He₂³⁺ along a magnetic field of 2.4e8 T

Nuclei of charges 2 and 2 are fixed on the z axis at −0.35 and 0.35, at distances r₁ and r₂ from the electron. In atomic units the nonrelativistic electron has H = ½(p + A)² − 500 − 2/r₁ − 2/r₂, with A = 500(−y, x, 0), so B = 1000, and the lowest Landau level is at 0. In the 3D continuum, enclose E, the second level with L_z = −1.

Bounds, including those on constants and percentages, are rounded outwards (lower ones down, upper ones up), as are the least and greatest depths. Gaps and percentages come from the printed numbers.

The Landau level n costs 1000n. Let Vₙ(z) be the attraction's element between levels 0 and n. A unit charge at the origin has V₀ = √500·[(1 − 2ζ²)g + 2ζ]/2, with ζ = √500·|z| and g = √π exp(ζ²) erfc ζ. That peaks at ½√(500π) ≤ 19.9, where (Vₙ/V₀)² = 1/8, 3/64 and 25/1024 for n = 1, 2, 3, and falls as 1/|z| − 0.002/|z|³. On n ≥ 1, a computed matrix norm gives 1/r ≤ 0.73n√B, so the attraction uses at most 4·0.73/√1000 ≤ 0.093 of those levels' cost. Completing the square on them puts E between the second levels of the 1D wells V₀ (of all the nuclei) and
  W = V₀ + Y/0.907,  Y = Σ Vₙχₙ over all n ≥ 1.
Freezing z gives χₙ = Vₙ/(1000n), and Schur's test allows the smoothed χₙ = (1000n + ½p_z²)⁻¹Vₙ. The table's Y is summed from unrounded Vₙ.
z | axial attraction | V₀ | V₁ | V₂ | frozen Y | smoothed Y
0 | 11.4 | 11.2 | 0.123 | 0.0034 | 1.5e-5 | 1.6e-5
0.35 | ∞ | 42.5 | 14.0 | 8.6 | 0.26 | 0.19
0.365 | 136 | 39.6 | 11.5 | 6.3 | 0.16 | 0.14
0.38 | 69.4 | 34.9 | 8.03 | 3.7 | 0.073 | 0.073
0.41 | 36.0 | 26.6 | 3.74 | 1.2 | 0.015 | 0.018
0.47 | 19.1 | 17.3 | 1.02 | 0.16 | 0.0011 | 0.0014
0.65 | 8.67 | 8.52 | 0.0981 | 0.0035 | 9.6e-6 | 1.0e-5
1.55 | 2.72 | 2.72 | 0.00204 | 4.5e-6 | 4.2e-9 | 4.2e-9

The nodes of u″ = −q²u, q² = 2(depth + ε), count the levels below ε. Take ε = −19 with the frozen W's greatest depth in each step, and ε = −12.2 with V₀'s least. Start from u(0) = 0, by symmetry, and carry q and u′/u unrounded.
z | greatest | q | final u′/u | least | q | final u′/u
0 to 0.22 | 17.5 | 1.73i | 4.76 | 11.2 | 1.41i | 4.69
0.22 to 0.27 | 23.4 | 2.97 | 3.48 | 17.4 | 3.22 | 3.37
0.27 to 0.3 | 29.5 | 4.58 | 2.58 | 23.2 | 4.69 | 2.46
0.3 to 0.33 | 38.4 | 6.23 | 1.30 | 29.4 | 5.87 | 1.31
0.33 to 0.36 | 42.8 | 6.90 | −0.144 | 38.2 | 7.21 | −0.260
0.36 to 0.38 | 41.3 | 6.68 | −1.04 | 34.8 | 6.72 | −1.18
0.38 to 0.41 | 35 | 5.66 | −2.08 | 26.5 | 5.35 | −2.12
0.41 to 0.45 | 26.7 | 3.92 | −2.95 | 19.5 | 3.82 | −2.96
0.45 to 0.5 | 19.7 | 1.18 | −3.54 | 14.6 | 2.19 | −3.76
0.5 to 0.6 | 14.7 | 2.93i | −4.12 | 9.84 | 2.17i | −5.22
Beyond 0.6 the depths 9.87 and 0 add a node if u′/u < −4.27 and −4.94. With 0 and 1 nodes in z > 0, −19 ≤ E ≤ −12.2.

With fine steps, and χ₁ to χ_N smoothed and used in the trial f(z)(|0⟩ + Σχₙ|n⟩):
N | lower | upper | gap/binding | seconds
0 | −15.892 | −15.848 | 0.28% | 0.6
1 | −15.888 | −15.875 | 0.082% | 0.6
3 | −15.8866 | −15.8801 | 0.041% | 0.6
10 | −15.8865 | −15.8811 | 0.034% | 0.6
40 | −15.8865 | −15.8811 | 0.034% | 0.6
Relative gaps use the electron's binding energy at the best upper bound, 15.8811, or about 432 eV. The adiabatic approximation, which keeps V₀ alone, has its level between −15.8492 and −15.8482. So the fine steps account for a gap of at most 0.0063%, and that approximation misses between 0.20% and 0.25% of the binding.

The adiabatic state has ⟨V₀⟩ ≈ 23.1 and √⟨z²⟩ ≈ 0.421 (uncertified), and rms distance from the axis √(4/1000) ≈ 0.0632.

At spacing R the nuclei repel with 4/R:
R | E from | to | total from | to
0.175 | −8.626 | −8.622 | 14.231 | 14.236
0.35 | −12.500 | −12.495 | −1.072 | −1.066
0.525 | −14.940 | −14.933 | −7.321 | −7.313
0.7 | −15.887 | −15.881 | −10.173 | −10.166
1.05 | −16.101 | −16.095 | −12.292 | −12.285
1.4 | −15.835 | −15.830 | −12.978 | −12.972
2.8 | −15.155 | −15.149 | −13.727 | −13.720
These points don't bracket a minimum. A lone He⁺ with L_z = −1 has its lowest level between −14.436 and −14.432, below every total here.